Single positivity conditions for spinless fermions on a graph of six sites and eight bonds

The c are fermion operators, and n = c†c. There are N particles. Enclose the lowest eigenvalue E₀ of
  (a) H = 6n₁n₂ + 6n₁n₃ + 6n₂n₄ + 6n₃n₄ + 6n₃n₅ + 6n₃n₆ + 6n₄n₅ + 6n₄n₆ − (c†₁c₂ + c†₁c₃ + c†₂c₄ + c†₃c₄ + c†₃c₅ + c†₃c₆ + c†₄c₅ + c†₄c₆ + h.c.); N = 4
  (b) H = 2n₁n₂ + 2n₁n₃ + 2n₂n₄ + 4n₃n₄ + 4n₃n₅ + 2n₃n₆ + 2n₄n₅ + 4n₄n₆ + (c†₁c₂ + c†₁c₃ + c†₂c₄ − c†₃c₄ − c†₃c₅ − c†₃c₆ − c†₄c₅ − c†₄c₆ + h.c.); N = 4

Bounds are rounded outwards (lower ones down, upper ones up). Percentages come from the rounded numbers as printed.

(a) H is unchanged by complex conjugation and the site permutations (5 6) and (1 2)(3 4). Average the ground state over the group that these generate, and write ≃ between operators that then have equal means. Then H ≃ −2c†₁c₂ − 4c†₁c₃ − 2c†₃c₄ − 8c†₃c₅ + 6n₁n₂ + 12n₁n₃ + 6n₃n₄ + 24n₃n₅. The aim is to write this as a constant plus positive multiples of operators P with ⟨P⟩ ≥ 0. Below, |A|² is A†A. The standard conditions D, Q and G are A†A for A made of cc, c†c† and c†c, while T1 and T2 are A†A + AA† for ccc and c†cc.

With inequalities on single sites and bonds, the operators are
  P₁ = Σn − 4 ≃ −4 + 2n₁ + 2n₃ + 2n₅ (mean 0)
  P₂ = (1 − n₁)(1 − n₂) = 1 − n₁ − n₂ + n₁n₂ ≃ 1 − 2n₁ + n₁n₂ (Q)
  P₃ = |n₁(1 − n₂) − c†₁c₂|² = n₁ + n₂ − 2n₁n₂ − (c†₁c₂ + h.c.) ≃ 2n₁ − 2c†₁c₂ − 2n₁n₂
  P₄ = (1 − n₁)(1 − n₃) = 1 − n₁ − n₃ + n₁n₃ (Q)
  P₅ = |n₁(1 − n₃) − 3c†₁c₃|² = n₁ + 9n₃ − 10n₁n₃ − (3c†₁c₃ + h.c.) ≃ n₁ + 9n₃ − 6c†₁c₃ − 10n₁n₃
  P₆ = |n₁(1 − n₃) − 5c†₁c₃|² = n₁ + 25n₃ − 26n₁n₃ − (5c†₁c₃ + h.c.) ≃ n₁ + 25n₃ − 10c†₁c₃ − 26n₁n₃
  P₇ = n₃n₄ (D)
  P₈ = |n₃(1 − n₄) − c†₃c₄|² = n₃ + n₄ − 2n₃n₄ − (c†₃c₄ + h.c.) ≃ 2n₃ − 2c†₃c₄ − 2n₃n₄
  P₉ = (1 − n₃)(1 − n₅) = 1 − n₃ − n₅ + n₃n₅ (Q)
  P₁₀ = |2n₃(1 − n₅) − c†₃c₅|² = 4n₃ + n₅ − 5n₃n₅ − (2c†₃c₅ + h.c.) ≃ 4n₃ + n₅ − 4c†₃c₅ − 5n₃n₅
  P₁₁ = |3n₃(1 − n₅) − c†₃c₅|² = 9n₃ + n₅ − 10n₃n₅ − (3c†₃c₅ + h.c.) ≃ 9n₃ + n₅ − 6c†₃c₅ − 10n₃n₅
Then 111H ≃ 1986P₁ + 888P₂ + 111P₃ + 2464P₄ + 4P₅ + 42P₆ + 888P₇ + 111P₈ + 4124P₉ + 12P₁₀ + 140P₁₁ + 468, so E₀ ≥ 156/37 ≥ 4.2162.

Allowing triangles too, the new operators are
  P₁₂ = |5n₃(1 − n₅) − c†₃c₅|² = 25n₃ + n₅ − 26n₃n₅ − (5c†₃c₅ + h.c.) ≃ 25n₃ + n₅ − 10c†₃c₅ − 26n₃n₅
  P₁₃ = n₃n₄n₅ + (1 − n₃)(1 − n₄)(1 − n₅) = 1 − n₃ − n₄ − n₅ + n₃n₄ + n₃n₅ + n₄n₅ ≃ 1 − 2n₃ − n₅ + n₃n₄ + 2n₃n₅ (T1)
Then 85H ≃ 1500P₁ + 680P₂ + 85P₃ + 1848P₄ + 10P₅ + 28P₆ + 85P₈ + 2392P₉ + 10P₁₁ + 62P₁₂ + 680P₁₃ + 400, so E₀ ≥ 80/17 ≥ 4.7058.

For an upper bound, take the state (unnormalized; a ket lists its sites' occupations, and its own creation operators stand in the order of those sites):
  |111010⟩ − |111001⟩ + |110110⟩ − |110101⟩ − 7|110011⟩ − |100111⟩ + |011011⟩ on sites 1, 2, 3, 4, 5 and 6, with ⟨c†₁c₂⟩ = ⟨n₃n₄⟩ = 0, ⟨c†₁c₃⟩ = ⟨c†₂c₄⟩ = ⟨c†₃c₅⟩ = ⟨c†₃c₆⟩ = ⟨c†₄c₅⟩ = ⟨c†₄c₆⟩ = 7/55, ⟨c†₃c₄⟩ = ⟨n₁n₃⟩ = ⟨n₂n₄⟩ = ⟨n₃n₅⟩ = ⟨n₃n₆⟩ = ⟨n₄n₅⟩ = ⟨n₄n₆⟩ = 2/55, ⟨n₁n₂⟩ = 53/55
This gives −12·(7/55) − 2·(2/55) = −8/5 from the hopping and 6·(53/55) + 36·(2/55) = 78/11 from the interaction. So ⟨H⟩ = 302/55 ≤ 5.4910.

Hence 4.7058 ≤ E₀ ≤ 5.4910, a gap of 49% of the energy that the trial state gains by hopping (1.6). Numerically (uncertified) E₀ ≈ 5.3398, so the lower bound has 81% of the slack.

(b) H is unchanged by complex conjugation and the site permutation (1 2)(3 4)(5 6). Average the ground state over the group that these generate, and write ≃ between operators that then have equal means. Then H ≃ 2c†₁c₂ + 4c†₁c₃ − 2c†₃c₄ − 4c†₃c₅ − 4c†₃c₆ + 2n₁n₂ + 4n₁n₃ + 4n₃n₄ + 8n₃n₅ + 4n₃n₆.

With inequalities on single sites and bonds, the operators are
  P₁ = Σn − 4 ≃ −4 + 2n₁ + 2n₃ + 2n₅ (mean 0)
  P₂ = (1 − n₁)(1 − n₂) = 1 − n₁ − n₂ + n₁n₂ ≃ 1 − 2n₁ + n₁n₂ (Q)
  P₃ = |n₁(1 − n₂) + c†₁c₂|² = n₁ + n₂ − 2n₁n₂ + (c†₁c₂ + h.c.) ≃ 2n₁ + 2c†₁c₂ − 2n₁n₂
  P₄ = (1 − n₁)(1 − n₃) = 1 − n₁ − n₃ + n₁n₃ (Q)
  P₅ = |n₁(1 − n₃) + 3c†₁c₃|² = n₁ + 9n₃ − 10n₁n₃ + (3c†₁c₃ + h.c.) ≃ n₁ + 9n₃ + 6c†₁c₃ − 10n₁n₃
  P₆ = |n₁(1 − n₃) + 5c†₁c₃|² = n₁ + 25n₃ − 26n₁n₃ + (5c†₁c₃ + h.c.) ≃ n₁ + 25n₃ + 10c†₁c₃ − 26n₁n₃
  P₇ = n₃n₄ (D)
  P₈ = |n₃(1 − n₄) − c†₃c₄|² = n₃ + n₄ − 2n₃n₄ − (c†₃c₄ + h.c.) ≃ 2n₃ − 2c†₃c₄ − 2n₃n₄
  P₉ = (1 − n₃)(1 − n₅) = 1 − n₃ − n₅ + n₃n₅ (Q)
  P₁₀ = |n₃(1 − n₅) − c†₃c₅|² = n₃ + n₅ − 2n₃n₅ − (c†₃c₅ + h.c.) ≃ n₃ + n₅ − 2c†₃c₅ − 2n₃n₅
  P₁₁ = (1 − n₃)(1 − n₆) = 1 − n₃ − n₆ + n₃n₆ ≃ 1 − n₃ − n₅ + n₃n₆ (Q)
  P₁₂ = |n₃(1 − n₆) − c†₃c₆|² = n₃ + n₆ − 2n₃n₆ − (c†₃c₆ + h.c.) ≃ n₃ + n₅ − 2c†₃c₆ − 2n₃n₆
  P₁₃ = |2n₃(1 − n₆) − c†₃c₆|² = 4n₃ + n₆ − 5n₃n₆ − (2c†₃c₆ + h.c.) ≃ 4n₃ + n₅ − 4c†₃c₆ − 5n₃n₆
Then 47H ≃ 416P₁ + 188P₂ + 47P₃ + 576P₄ + 18P₅ + 8P₆ + 282P₇ + 47P₈ + 564P₉ + 94P₁₀ + 416P₁₁ + 14P₁₂ + 40P₁₃ − 80, so E₀ ≥ −80/47 ≥ −1.7022.

Allowing triangles too, the new operators are
  P₁₄ = |3n₃(1 − n₅) − c†₃c₅|² = 9n₃ + n₅ − 10n₃n₅ − (3c†₃c₅ + h.c.) ≃ 9n₃ + n₅ − 6c†₃c₅ − 10n₃n₅
  P₁₅ = |3n₃(1 − n₆) − c†₃c₆|² = 9n₃ + n₆ − 10n₃n₆ − (3c†₃c₆ + h.c.) ≃ 9n₃ + n₅ − 6c†₃c₆ − 10n₃n₆
  P₁₆ = |c†₃ + c†₄ + 2c†₅|² = 6 − n₃ − n₄ − 4n₅ − (c†₃c₄ + 2c†₃c₅ + 2c†₄c₅ + h.c.) ≃ 6 − 2n₃ − 4n₅ − 2c†₃c₄ − 4c†₃c₅ − 4c†₃c₆
  P₁₇ = n₃n₄n₅ + (1 − n₃)(1 − n₄)(1 − n₅) = 1 − n₃ − n₄ − n₅ + n₃n₄ + n₃n₅ + n₄n₅ ≃ 1 − 2n₃ − n₅ + n₃n₄ + n₃n₅ + n₃n₆ (T1)
Then 51H ≃ 423P₁ + 204P₂ + 51P₃ + 572P₄ + 29P₅ + 3P₆ + 39P₈ + 386P₉ + 182P₁₁ + 26P₁₄ + 26P₁₅ + 12P₁₆ + 282P₁₇ − 6, so E₀ ≥ −2/17 ≥ −0.1177.

For an upper bound, take the state:
  |111010⟩ − |111001⟩ + |110110⟩ − |110101⟩ − 5|110011⟩ + |100111⟩ − |011011⟩ on sites 1, 2, 3, 4, 5 and 6, with ⟨c†₁c₂⟩ = ⟨n₃n₄⟩ = 0, ⟨c†₁c₃⟩ = ⟨c†₂c₄⟩ = −5/31, ⟨c†₃c₄⟩ = ⟨n₁n₃⟩ = ⟨n₂n₄⟩ = ⟨n₃n₅⟩ = ⟨n₃n₆⟩ = ⟨n₄n₅⟩ = ⟨n₄n₆⟩ = 2/31, ⟨c†₃c₅⟩ = ⟨c†₃c₆⟩ = ⟨c†₄c₅⟩ = ⟨c†₄c₆⟩ = 5/31, ⟨n₁n₂⟩ = 29/31
This gives 4·(−5/31) − 2·(2/31) − 8·(5/31) = −64/31 from the hopping and 2·(29/31) + 16·(2/31) = 90/31 from the interaction. So ⟨H⟩ = 26/31 ≤ 0.8388.

Hence −0.1177 ≤ E₀ ≤ 0.8388, a gap of 46% of the energy that the trial state gains by hopping (2.065). Numerically E₀ ≈ 0.7378, so the lower bound has 89% of the slack.